The hyperfine ground state of an organic radical with 19 nuclei

A spin 1/2, S₁, has H = Σ A S₁·I (model values, MHz) with 1 × ³¹P (I = 1/2, A = 60), 2 × ¹⁹F (I = 1/2, A = 15), 4 × ¹H (I = 1/2, A = 4), 6 × ¹H (I = 1/2, A = −3) and 6 × ¹H (I = 1/2, A = −30). Bound the lowest energy E₀.

Bounds are rounded outwards (lower ones down, upper ones up), term by term in the sums for δ. Errors come from the printed bounds.

E₀ is at least the sum of the minima of H's parts, and for spins a ≤ b a dot product lies between −a(b+1) and ab. Nucleus by nucleus, E₀ ≥ −60×(1/2)×(1/2 + 1) − 2×15×(1/2)×(1/2 + 1) − 4×4×(1/2)×(1/2 + 1) − 6×3×(1/2)×(1/2) − 6×30×(1/2)×(1/2) = −129.

Call the groups' total spins S₂ to S₆. A star of bonds has no sign problem, so by Perron–Frobenius the ground state has each at its largest size, K = 1/2 for S₂, 2×1/2 = 1 for S₃, 4×1/2 = 2 for S₄, 6×1/2 = 3 for S₅ and 6×1/2 = 3 for S₆. Lieb–Mattis gives its total spin, S = |1/2 + 1 + 2 − 3 − 3 − 1/2| = 3. The collinear state gives E₀ ≤ −(1/2)×(60×1/2 + 15×1 + 4×2 + 3×3 + 30×3) = −76, and group by group E₀ ≥ −60×(1/2)×(1/2 + 1) − 15×(1/2)×(1 + 1) − 4×(1/2)×(2 + 1) − 3×(1/2)×3 − 30×(1/2)×3 = −115.5.

Slice the couplings into nested layers, each with one coupling to a sum of spins S(…):
  45 S₁·S₂ ≥ −45×(1/2)×(1/2 + 1) = −33.75
  11 S₁·S(2,3) ≥ −11×(1/2)×(3/2 + 1) = −13.75
  4 S₁·S(2,3,4) ≥ −4×(1/2)×(7/2 + 1) = −9
  −3 S₁·S₅ ≥ −3×(1/2)×3 = −4.5
  −30 S₁·S₆ ≥ −30×(1/2)×3 = −45
So E₀ ≥ −106.

The negative couplings give at least −49.5, and the positive ones can be treated better. For spin 1/2 and A > 0 the ground state has every group up and the central spin down, mixed with single flip-flops. Its energy is −ΣAK/2 − δ, where the secular equation reads δ = Σ A²K/(2ΣAK + 2δ − A). Here 2ΣAK = 106 and A²K = 60²×1/2 = 1800, 15²×1 = 225, 4²×2 = 32. The right side falls with δ, so upper and lower bounds alternate, starting from half the largest A:
  δ ≤ 30 gives δ ≥ 1800/106 + 225/151 + 32/162 ≥ 16.98 + 1.49 + 0.19 = 18.66
  δ ≥ 18.66 gives δ ≤ 1800/83.32 + 225/128.32 + 32/139.32 ≤ 21.61 + 1.76 + 0.23 = 23.6
  δ ≤ 23.6 gives δ ≥ 1800/93.2 + 225/138.2 + 32/149.2 ≥ 19.313 + 1.628 + 0.214 = 21.155
  δ ≥ 21.155 gives δ ≤ 1800/88.31 + 225/133.31 + 32/144.31 ≤ 20.383 + 1.688 + 0.222 = 22.293
So E₀ ≥ −49.5 − (106/4 + 22.293) = −98.293.

From above, couple spins of sizes a and b to c (a ⊗ b → c), step by step. In a coupled state Sᵢ acts as gᵢS(X) (projection theorem), with g = 1 at first. Joining X to Y adds the energy G times the product S(X)·S(Y), where G = Σ A gᵢgⱼ over the bonds between them:
  Align S(1,6) to 7/2: g = 1/7 for spin 1/2 and 6/7 for spin 3, inner bonds −30×1.5 = −45.
  Align S(2,3) to 3/2: g = 1/3 for spin 1/2 and 2/3 for spin 1.
  S(1,6) with S(2,3), 7/2 ⊗ 3/2 → 2: product (6 − 15.75 − 3.75)/2 = −6.75, G = 60×(1/7)×(1/3) + 15×(1/7)×(2/3) = 30/7, energy −405/14; g scales by (15.75 − 6.75)/6 = 3/2 and −1/2.
  S(1,2,3,6) with S₅, 2 ⊗ 3 → 5: product (30 − 6 − 12)/2 = 6, G = −3×(3/14) = −9/14, energy −27/7; g scales by (6 + 6)/30 = 2/5 and 3/5.
  S(1,2,3,5,6) with S₄, 5 ⊗ 2 → 3: product (12 − 30 − 6)/2 = −12, G = 4×(3/35) = 12/35, energy −144/35.
So E₀ ≤ −45 − 405/14 − 27/7 − 144/35 = −81.9, with S = 3.

Diagonalizing 238 states certifies −87.011 ≤ E₀ ≤ −87.010 MHz. Measured from the upper end, and relative to the 11.01 that it gains below the collinear state, the errors are 381% for nuclei, 259% for groups, 172% for layers, 102% for δ and 46% for the coupled state. At total Sᶻ = 3, ⟨Sᶻ⟩ ≈ 0.323 for S₁, −0.300 for S₂, −0.684 for S₃, −1.459 for S₄, 2.784 for S₅ and 2.335 for S₆, which add up to it apart from rounding.